A one-dimensional complex A₂BC with contact forces

The real line holds two bosons A of mass 3 and charge −1, one particle B of mass 9 and charge −1 and one particle C of mass 1 and charge 4. H = Σpᵢ²/2mᵢ + Σgᵢⱼδ(xᵢ − xⱼ) over six pairs (ħ = 1), with the charges' products g(AA) = 1, g(AB) = 1, g(AC) = −4 and g(BC) = −4. Is A₂BC stable, and where is the bottom E of its spectrum?

Decimal bounds, including those on the margin of stability, are rounded outwards (lower ones down, upper ones up). Percentages come from the printed bounds.

A pair of reduced mass μ has the cusp exp(−κ|x|), with κ = −μg: κ(AA) = −1 × 3/2 = −3/2, κ(AB) = −1 × 9/4 = −9/4, κ(AC) = 4 × 3/4 = 3 and κ(BC) = 4 × 9/10 = 18/5. So AC is bound at −½ × 3 × 4 = −6 and BC is bound at −½ × 18/5 × 4 = −36/5.

Hall–Post: the internal kinetic energy is the sum of the pairs' relative ones with weights (mᵢ + mⱼ)/16, and each weight divides that pair's energy. Dropping the AA and AB repulsion leaves E ≥ −2 × 6/(1/4) − (36/5)/(5/8) = −1488/25 = −59.5200.

Barta: E is at least the least Hψ/ψ of any positive ψ. The product ψ of the six cusps cancels every δ, and decays in each gap at the rate a = Σκ of the pairs spanning it. With vᵢ = −∂ᵢ ln ψ/mᵢ, the six orderings up to reflection have
ordering | a | v | Hψ/ψ = −Σ½mv²
AABC | −3/4, 3/2, 48/5 | 1/4, −3/4, −9/10, 48/5 | −3/32 − 27/32 − 729/200 − 1152/25 = −4053/80
AACB | −3/4, 3/2, −9/10 | 1/4, −3/4, 12/5, −1/10 | −3/32 − 27/32 − 72/25 − 9/200 = −309/80
ABAC | −3/4, 57/20, 48/5 | 1/4, −2/5, −9/4, 48/5 | −3/32 − 18/25 − 243/32 − 1152/25 = −4359/80
ABCA | −3/4, 57/20, −3/4 | 1/4, −2/5, 18/5, −1/4 | −3/32 − 18/25 − 162/25 − 3/32 = −591/80
ACAB | −3/4, 57/20, −9/10 | 1/4, −18/5, 5/4, −1/10 | −3/32 − 162/25 − 75/32 − 9/200 = −717/80
BAAC | −9/10, 57/20, 48/5 | 1/10, −5/4, −9/4, 48/5 | −9/200 − 75/32 − 243/32 − 1152/25 = −897/16
The least value, in BAAC, proves E ≥ −897/16 = −56.0625. The rate between B and A₂C is −9/10, so ψ is not normalizable and is no trial state.

The v need not be a gradient. Squaring ∂ᵢ + mᵢvᵢ proves E ≥ −max Σ½mv² whenever the separation speeds of two neighbours, before and after their exchange, add up to at least −2g: −2 for AA, −2 for AB, 8 for AC and 8 for BC. The optimum rounds to this, with v reversed and negated in mirror images.
ordering | v | Σ½mv²
AABC | 0, −0.39, −0.6, 6.6 | 23.62815
AACB | −1.67, −2.67, 0.58, 1.38 | 23.6147
ABAC | 0, −0.06, −1.85, 6.07 | 23.5724
ABCA | −0.67, −1.1, 2.9, 2.98 | 23.64395
ACAB | −2.84, −2.64, 2.11, 0.54 | 23.57355
BAAC | 0, −0.54, −1.54, 6.26 | 23.5886
In ABAC, for instance, AB has −0.06 − 0.54 = −0.6 with BAAC, BA has −1.79 − 0.21 = −2 with AABC and AC has 7.92 + 0.08 = 8 with ABCA. Hence E ≥ −23.64395.

For an upper bound, let the rate in a gap depend freely on the two groups that it separates: a = 3.5 for A–ABC, 4.7 for B–A₂C, 7.4 for C–A₂B, 6.3 for A₂–BC and 6.6 for AB–AC.
ordering | probability | v | Σ½mv² | contacts Σga
AABC | 0.1289 | −7/6, −14/15, −11/90, 7.4 | 30.80 | 3.5 + 6.3 − 29.6 = −19.8
AACB | 0.2029 | −7/6, −14/15, 1.6, 47/90 | 5.856 | 3.5 − 25.2 − 18.8 = −40.5
ABAC | 0.1230 | −7/6, −31/90, −4/15, 7.4 | 30.06 | 3.5 + 6.6 − 29.6 = −19.5
ABCA | 0.2600 | −7/6, −31/90, 3.1, 7/6 | 9.422 | 3.5 − 26.4 − 14 = −36.9
ACAB | 0.1936 | −7/6, −3.1, 19/30, 47/90 | 8.676 | −14 − 26.4 + 4.7 = −35.7
BAAC | 0.0916 | −47/90, −19/30, −4/15, 7.4 | 29.32 | 4.7 + 6.6 − 29.6 = −18.3
The unrounded entries give E ≤ −15.6822, and sums of 3, 8 and 24 such functions, with identical particles told apart and then symmetrized, give −16.4069, −17.0487 and −17.2739 (1.3 s).

Against E ≤ −17.2739, relative gaps are 245% for Hall–Post, 225% for Barta and 37% for the unrounded v, whose bound is −23.6022 (20 ms). Dropping the AA repulsion lowers that to −24.646. Dropping the AB repulsion lowers that to −25.982. Uncertified, the optimum's multipliers (and the trial state) give probability 0.224 (0.252) to ABCA, 0.079 (0.175) to AACB and 0.092 (0.169) to ACAB, the trial state's three likeliest orderings, while ⟨δ⟩ is 0.60 (1.59) for AA, 0.62 (1.86) for AB, 3.82 (3.07) for AC and 4.62 (3.83) for BC.

The same bound on the fragments gives thresholds of at least −15.6446 for A + ABC, at least −13.2426 for B + A₂C, −36/5 for A₂ + BC, −6 for AB + AC and 0 for C + A₂B. So A₂BC is stable, by at least 1.6293, or about 9.4% of |E|.